The best order of 5 unequal screened charges in a quartic well

5 classical particles move on the x axis: 2 of kind A (charge q = 1, trap energy 0.25x⁴) and 3 of kind B (charge q = 9, trap energy 2.25x⁴). A pair at distance r adds qq′ exp(−r)/r. Find the order in the ground state, and enclose its energy E₀.

Bounds, including the cost of other orders, are rounded outwards (lower ones down, upper ones up), and the closest rival's energy down and its slack up. Percentages come from the printed bounds.

In a fixed order each pair energy is convex in x′ − x, so it lies above its tangent at trial positions, a constant force qq′ e⁻ʳ(1 + r)/r². The particles then decouple. With G the net force on one from the others, minimizing qx⁴/4 − Gx gives E ≥ E_trial − Σ [qx⁴/4 − Gx + ¾(G⁴/q)^(1/3)] for that whole order. Take ABBBA at −2.19, −1.33, 0, 1.33, 2.19. For each later particle, a row gives the distance, the pair energy and the force on that particle.
A₁ | 0.86, 4.4284, 9.578 | 2.19, 0.4599, 0.67 | 3.52, 0.0757, 0.097 | 4.38, 0.0029, 0.004
B₂ | 1.33, 16.1073, 28.218 | 2.66, 2.13, 2.931 | 3.52, 0.0757, 0.097
B₃ | 1.33, 16.1073, 28.218 | 2.19, 0.4599, 0.67
B₄ | 0.86, 4.4284, 9.578
particle | G | qx³ | slack
A₁ | −10.349 | −10.503 | 0.000832
B₂ | −21.668 | −21.174 | 0.00254
B₃ | 0 | 0 | 0
B₄ | 21.668 | 21.174 | 0.00254
A₅ | 10.349 | 10.503 | 0.000832
The rows' pair energies sum to 4.9669 + 18.313 + 16.5672 + 4.4284, and the trap adds 25.5818. The minimum for ABBBA is therefore in [69.8505, 69.8574].

trial for ABBBA | lower | upper | gap/E₀
equal spacing 1.1 from −2.2, matched to the equilibrium | 49 | 78 | 42%
equilibrium rounded to 0.1 | 69.39 | 70.04 | 0.93%
equilibrium rounded to 0.01 | 69.8505 | 69.8574 | 0.0099%
equilibrium rounded to 0.001 | 69.855479 | 69.855492 | 1.9×10⁻⁵%

The closest rival, ABABB, taken at −2.19, −1.34, −0.56, 0.23, 1.53, has the unbalanced forces −0.082, −0.294, −0.063, −0.4, 0.828, so it can't go below its energy less its slack, 70.707 − 0.151 = 70.556. Certifying all 6 orders (up to reflection) at their equilibria, in interval arithmetic, took under 0.01 s.
rank | order | spacings | E, at least
1 | ABBBA | 0.86, 1.33, 1.33, 0.86 | 69.855485
2 | ABABB | 0.85, 0.78, 0.79, 1.31 | 70.703
3 | ABBAB | 0.85, 1.32, 0.79, 0.78 | 70.797
4 | AABBB | 0.38, 0.76, 1.34, 1.32 | 71.00
5 | BABAB | 0.77, 0.78, 0.78, 0.77 | 71.80
6 | BAABB | 0.73, 0.33, 0.74, 1.29 | 72.38
The first equilibrium's energy is at most 69.855486. So 69.855485 ≤ E₀ ≤ 69.855486, and the ground state is ABBBA. Any inequivalent order costs at least 0.84 more, about 1.2% of E₀.